Spectral gap of a quantum graph with twelve vertices and 19 wires

The wires are CJ, DF, JK, KL of length 1; AG, BC, BD, CE, GH, HI, HJ, IK of length 2; AB, AE, BE, BF, DG, FG, IJ of length 4. The Hamiltonian is −d²/dx², with ψ continuous and outgoing slopes that add up to zero at each vertex, so λ₁ = 0. Bound the gap λ₂. Does deleting a wire raise it or lower it?

Bounds are rounded outwards (lower ones down, upper ones up). Percentages and ratios come from the printed bounds.

Cutting KL disconnects the graph, so rearrangement compares it only with an interval of the same length 48 (Nicaise): λ₂ ≥ π²/2304 ≥ 0.00428.

From above, take ψ linear on each wire, with A = −4, B = −5, C = 3, D = −7, E = −2, F = −7, G = −2, H = 7, I = 12, J = 9, K = 11, L = 12.

wire | ℓ | ∫ψ′² | ∫ψ | ∫ψ²
AB | 4 | 1/4 | −18 | 244/3
AE | 4 | 1 | −12 | 112/3
AG | 2 | 2 | −6 | 56/3
BC | 2 | 32 | −2 | 38/3
BD | 2 | 2 | −12 | 218/3
BE | 4 | 9/4 | −14 | 52
BF | 4 | 1 | −24 | 436/3
CE | 2 | 25/2 | 1 | 14/3
CJ | 1 | 36 | 6 | 39
DF | 1 | 0 | −7 | 49
DG | 4 | 25/4 | −18 | 268/3
FG | 4 | 25/4 | −18 | 268/3
GH | 2 | 81/2 | 5 | 26
HI | 2 | 25/2 | 19 | 554/3
HJ | 2 | 2 | 16 | 386/3
IJ | 4 | 9/4 | 42 | 444
IK | 2 | 1/2 | 23 | 794/3
JK | 1 | 4 | 10 | 301/3
KL | 1 | 1 | 23/2 | 397/3
all | 48 | 657/4 | 5/2 | 1972

With its mean removed, λ₂ ≤ (657/4)/(1972 − (5/2)²/48) = 31536/378599 ≤ 0.08330.

On all such functions, ∫ψ′² − 0.081∫ψ² has the diagonal (0.73, 1.318, 1.865, 1.561, 0.73, 1.257, 1.176, 1.338, 1.034, 2.534, 2.392, 0.973) and the off-diagonals −1.0135 for ℓ = 1, −0.527 for ℓ = 2 and −0.304 for ℓ = 4. Of its pivots 0.730, 1.19, 1.63, 1.29, 0.066, −2.72, 2.50, 1.23, 0.808, 1.71, 1.08, 0.019, one is negative, so these functions' gap exceeds 0.081. The rest of a general ψ vanishes at the vertices, adds its energy without a cross term, and costs at least π²/16. By Cauchy–Schwarz, 1/λ₂ ≤ 1/0.081 + 16/π², so λ₂ ≥ 0.07159. Dividing the wires into equal elements, the same two arguments give:

length | nodes | lower | upper | width/upper | time
1 | 41 | 0.07723 | 0.07785 | 0.80% | 3 ms
1/2 | 89 | 0.07732 | 0.07748 | 0.21% | 6 ms
1/4 | 185 | 0.077341 | 0.077380 | 0.050% | 30 ms
1/8 | 377 | 0.0773464 | 0.0773560 | 0.012% | 0.1 s

On a wire of length ℓ, a solution of energy k² is fixed by its end values, which allows an exact count. The number of levels below k² is Σ⌊kℓ/π⌋ plus the number of negative Gaussian pivots of the vertex matrix with diagonal Σ cot kℓ and off-diagonals −1/sin kℓ.

Here every kℓ is below π, so only the pivots count.

k | pivots, A to L | count
0.27811 | 2.60, 4.22, 5.87, 4.63, 0.095, −28.1, 8.32, 4.39, 2.89, 6.07, 3.79, 0.00017 | 1
0.27812 | 2.60, 4.22, 5.87, 4.63, 0.094, −28.2, 8.32, 4.39, 2.89, 6.06, 3.79, −0.00015 | 2

The count alone gives 0.0773451 ≤ λ₂ ≤ 0.0773508, and its lower bound is 18 times the first one. The elements' best lower bound is sharper, so in all 0.0773464 ≤ λ₂ ≤ 0.0773508.

Deleting a wire removes both a connection and some length. The same count is repeated for each wire that lies on a loop.

deleted | trial ψ at its vertices | new λ₂ ≥ | new λ₂ ≤ | change of midpoint
GH | −2, 7 | 0.038432 | 0.038433 | −50%
BC | −5, 3 | 0.054366 | 0.054367 | −30%
CJ | 3, 9 | 0.028517 | 0.028518 | −63%
CE | 3, −2 | 0.062583 | 0.062585 | −19%
DG | −7, −2 | 0.077109 | 0.077110 | −0.31%
FG | −7, −2 | 0.076672 | 0.076673 | −0.87%
HI | 7, 12 | 0.070004 | 0.070005 | −9.5%
BE | −5, −2 | 0.076571 | 0.076572 | −1.0%
IJ | 12, 9 | 0.099553 | 0.099554 | +29%
AE | −4, −2 | 0.076605 | 0.076606 | −0.96%
AG | −4, −2 | 0.069521 | 0.069523 | −10%
BD | −5, −7 | 0.076330 | 0.076331 | −1.3%
BF | −5, −7 | 0.082113 | 0.082114 | +6.2%
HJ | 7, 9 | 0.080425 | 0.080426 | +4.0%
JK | 9, 11 | 0.065499 | 0.065500 | −15%
AB | −4, −5 | 0.080373 | 0.080374 | +3.9%
IK | 12, 11 | 0.088091 | 0.088092 | +14%
DF | −7, −7 | 0.078436 | 0.078438 | +1.4%

Among these, the largest rise is 29%, for IJ, and the largest fall is 63%, for CJ.